Glauber dynamics of the hard-core gas on the cubic lattice

Every site of the cubic lattice (each site has 6 neighbours) has a particle (●) or none (○). A configuration's weight has a factor 0 per bond with both ends occupied and 1/8 per particle. At rate 1 each site is redrawn given the rest. Bound the generator's least nonzero decay rate Δ, for all large periodic systems whose sides are multiples of 6 cells.

All bounds and ranges are rounded outwards (lower limits down, upper ones up). The percentage width comes from the printed bounds.

Dobrushin's bound. A one-site difference between two coupled copies heals at rate 1. It spreads to a neighbour no faster than its influence, the total variation by which it changes that neighbour's law. So Δ ≥ 1 − Σ influence. Throughout, outside neighbours are treated as independent, even if shared or adjacent, which only adds cases. A site's law, as one neighbour (the partner) changes, with one row for each value of its odds:
other neighbours | odds ●:○ without the partner | P(●) if the partner is ●, ○ | influence
●●●●● | 0:1 | 0, 0 | 0
○○○○○ | 1:8 | 0, 1/9 | 1/9
Here 1 − (6·1/9) gives Δ ≥ 1/3.

Pairs. Minus the generator is a sum H of projectors hₓ = 1 − (conditional average over site x), which commute unless adjacent, so H² ≥ H + Σ{h,h′} over bonds. Also {h,h′} ≥ −c(h + h′), with c the two sites' maximal correlation given the rest. The largest distinct values:
their odds without each other | joint weights | c²
1:8, 1:8 | [[0,1], [1,8]] | 1²/(1·9·1·9) = 1/81
So the largest c equals the largest influence, and this gains nothing on Dobrushin.

Clusters. A semidefinite program shares the products in H² among the bonds and the connected sets of k sites, so that each set's Σb{h,h′} + Σah is ≥ 0 for every boundary. Then Δ ≥ 1 − Σa, summed over the sets that contain a site.
k | shapes | boundary cases | Δ ≥ (each a constant) | Δ ≥ (each a depends on the neighbours) | unknowns in the latter | seconds
2 | 1 | 2 | 0.333 | 0.333 | 1 | 0.02
3 | 1 | 7 | 0.370 | 0.370 | 5 | 0.04
4 | 3 | 23 | 0.404 | 0.404 | 14 | 0.1
5 | 4 | 76 | 0.432 | 0.432 | 36 | 0.9
Without the positive products of non-neighbours, k = 5 gives 0.352.

Upper bound. Δ ≤ ⟨H²⟩/⟨H⟩ for any test function. Take Σεₓuₓ, with u = 1, 0 on ●, ○ and ε alternating in sign. With dₓ = hₓuₓ, the ratio is 1 + 2Σ_bonds Re(ε*ε′)⟨dd′⟩/Σ_sites |ε|²⟨d²⟩. Each average lies between its extremes over all boundary conditions of a surrounding patch:
patch | ⟨d²⟩ | ⟨dd′⟩ | Δ ≤
12 sites (0.04 s) | 0.0516 to 0.0988 | 0.00348 to 0.00988 | 0.789
14 sites (0.06 s) | 0.0516 to 0.0988 | 0.00348 to 0.00988 | 0.789
20 sites (2 s) | 0.0516 to 0.0931 | 0.00348 to 0.00988 | 0.776
Per cell, the last is 1 + (−6·0.00348)/(0.0931). So 0.432 ≤ Δ ≤ 0.776, a width of 44% of the upper bound.